Local energies for two electrons on a triangle with three tails

The bonds ⟨ij⟩ are 1–2, 1–3, 1–4, 2–3, 2–5, 3–6. An up and a down electron hop with amplitude −t, and have energy U on the same site and V on bonded sites. Enclose the lowest eigenvalue E₀ for
  (a) t = 3; U = 12; V = −4
  (b) t = 1; U = 6; V = 2
  (c) t = 1; U = −2; V = 3

Bounds are rounded outwards (lower ones down, upper ones up). Percentages come from the rounded numbers as printed.

(a) Let ψ depend on the particles' sites, in the order named. No off-diagonal element is positive, so by Perron–Frobenius some ground state is nonnegative and has every symmetry. Up to the site permutations (1 2 3)(4 5 6) and (1 2)(4 5), and exchanging the electrons, the amplitudes (with their weights) are ψ₁ on [1,1] (3), ψ₂ on [1,2] (6), ψ₃ on [1,4] (6), ψ₄ on [1,5] (12), ψ₅ on [4,4] (3), ψ₆ on [4,5] (6). The weight w counts the configurations that share an amplitude. H is symmetric for the squared norm Σ wψ², and ⟨H⟩ = Σ wψ(Hψ)/Σ wψ². On the amplitudes, H acts as
  (Hψ)₁ = 12ψ₁ − 12ψ₂ − 6ψ₃
  (Hψ)₂ = −6ψ₁ − 10ψ₂ − 6ψ₄
  (Hψ)₃ = −3ψ₁ − 4ψ₃ − 6ψ₄ − 3ψ₅
  (Hψ)₄ = −3ψ₂ − 3ψ₃ − 3ψ₄ − 3ψ₆
  (Hψ)₅ = −6ψ₃ + 12ψ₅
  (Hψ)₆ = −6ψ₄
The row sums are −6, −22, −16, −12, 6, −6, so E₀ ≥ −22 (Gershgorin).

For any positive ψ, the lowest level is a weighted average of the entry-by-entry ratios Hψ/ψ, as the overlap of ψ with that nonnegative ground state shows. So the least ratio is a lower bound (Barta), while ⟨H⟩ is an upper bound. ψ = (3, 5, 2, 2, 1, 1) gives Hψ = (−36, −80, −32, −30, 0, −12), with ratios −12, −16, −16, −15, 0, −12. The least gives E₀ ≥ −16, and ⟨H⟩ = (−324 − 2400 − 384 − 720 − 72)/(27 + 150 + 24 + 48 + 3 + 6) = −650/43 ≤ −15.1162.

ψ = (10, 19, 7, 7, 2, 3) gives Hψ = (−150, −292, −106, −108, −18, −42), with ratios of about −15, −15.37, −15.14, −15.43, −9, −14. The least gives E₀ ≥ −108/7 ≥ −15.4286, and ⟨H⟩ = (−4500 − 33288 − 4452 − 9072 − 108 − 756)/(300 + 2166 + 294 + 588 + 12 + 54) = −8696/569 ≤ −15.2829.

ψ = (40, 77, 27, 28, 6, 11) gives Hψ = (−606, −1178, −414, −429, −90, −168), with ratios of about −15.15, −15.30, −15.33, −15.32, −15, −15.27. The least gives E₀ ≥ −46/3 ≥ −15.3334, and ⟨H⟩ = (−72720 − 544236 − 67068 − 144144 − 1620 − 11088)/(4800 + 35574 + 4374 + 9408 + 108 + 726) ≤ −15.2914.

Hence −15.3334 ≤ E₀ ≤ −15.2914, a gap of 0.37% of the trial energy's depth below the best unsymmetrized configuration (at −4). Numerically (uncertified) E₀ ≈ −15.2915, so the lower bound has over 99% of the slack.

(b) Now
  (Hψ)₁ = 6ψ₁ − 4ψ₂ − 2ψ₃
  (Hψ)₂ = −2ψ₁ − 2ψ₄
  (Hψ)₃ = −ψ₁ + 2ψ₃ − 2ψ₄ − ψ₅
  (Hψ)₄ = −ψ₂ − ψ₃ − ψ₄ − ψ₆
  (Hψ)₅ = −2ψ₃ + 6ψ₅
  (Hψ)₆ = −2ψ₄
The row sums are 0, −4, −2, −4, 4, −2, so E₀ ≥ −4.

ψ = (2, 3, 2, 3, 1, 2) gives Hψ = (−4, −10, −5, −10, 2, −6), with ratios of about −2, −3.33, −2.5, −3.33, 2, −3. The least gives E₀ ≥ −10/3 ≥ −3.3334, and ⟨H⟩ = (−24 − 180 − 60 − 360 + 6 − 72)/(12 + 54 + 24 + 108 + 3 + 24) = −46/15 ≤ −3.0666.

ψ = (10, 17, 9, 17, 2, 11) gives Hψ = (−26, −54, −28, −54, −6, −34), with ratios of about −2.6, −3.18, −3.11, −3.18, −3, −3.09. The least gives E₀ ≥ −54/17 ≥ −3.1765, and ⟨H⟩ = (−780 − 5508 − 1512 − 11016 − 36 − 2244)/(300 + 1734 + 486 + 3468 + 12 + 726) = −3516/1121 ≤ −3.1364.

ψ = (42, 76, 40, 77, 9, 49) gives Hψ = (−132, −238, −125, −242, −26, −154), with ratios of about −3.14, −3.13, −3.125, −3.14, −2.89, −3.14. The least gives E₀ ≥ −22/7 ≥ −3.1429, and ⟨H⟩ = (−16632 − 108528 − 30000 − 223608 − 702 − 45276)/(5292 + 34656 + 9600 + 71148 + 243 + 14406) ≤ −3.1382.

Hence −3.1429 ≤ E₀ ≤ −3.1382, a gap of 0.15% of the trial energy's depth below the best unsymmetrized configuration (at 0). Numerically E₀ ≈ −3.13827, so the lower bound has 99% of the slack.

(c) Now
  (Hψ)₁ = −2ψ₁ − 4ψ₂ − 2ψ₃
  (Hψ)₂ = −2ψ₁ + ψ₂ − 2ψ₄
  (Hψ)₃ = −ψ₁ + 3ψ₃ − 2ψ₄ − ψ₅
  (Hψ)₄ = −ψ₂ − ψ₃ − ψ₄ − ψ₆
  (Hψ)₅ = −2ψ₃ − 2ψ₅
  (Hψ)₆ = −2ψ₄
The row sums are −8, −3, −1, −4, −4, −2, so E₀ ≥ −8.

ψ = (6, 3, 2, 2, 2, 1) gives Hψ = (−28, −13, −6, −8, −8, −4), with ratios of about −4.67, −4.33, −3, −4, −4, −4. The least gives E₀ ≥ −14/3 ≥ −4.6667, and ⟨H⟩ = (−504 − 234 − 72 − 192 − 48 − 24)/(108 + 54 + 24 + 48 + 12 + 6) = −179/42 ≤ −4.2619.

ψ = (19, 9, 5, 5, 5, 3) gives Hψ = (−84, −39, −19, −22, −20, −10), with ratios of about −4.42, −4.33, −3.8, −4.4, −4, −3.33. The least gives E₀ ≥ −84/19 ≥ −4.4211, and ⟨H⟩ = (−4788 − 2106 − 570 − 1320 − 300 − 180)/(1083 + 486 + 150 + 300 + 75 + 54) = −772/179 ≤ −4.3128.

ψ = (77, 36, 18, 19, 16, 9) gives Hψ = (−334, −156, −77, −82, −68, −38), with ratios of about −4.34, −4.33, −4.28, −4.32, −4.25, −4.22. The least gives E₀ ≥ −334/77 ≥ −4.3377, and ⟨H⟩ = (−77154 − 33696 − 8316 − 18696 − 3264 − 2052)/(17787 + 7776 + 1944 + 4332 + 768 + 486) ≤ −4.3265.

Hence −4.3377 ≤ E₀ ≤ −4.3265, a gap of 0.48% of the trial energy's depth below the best unsymmetrized configuration (at −2). Numerically E₀ ≈ −4.3267, so the lower bound has 98% of the slack.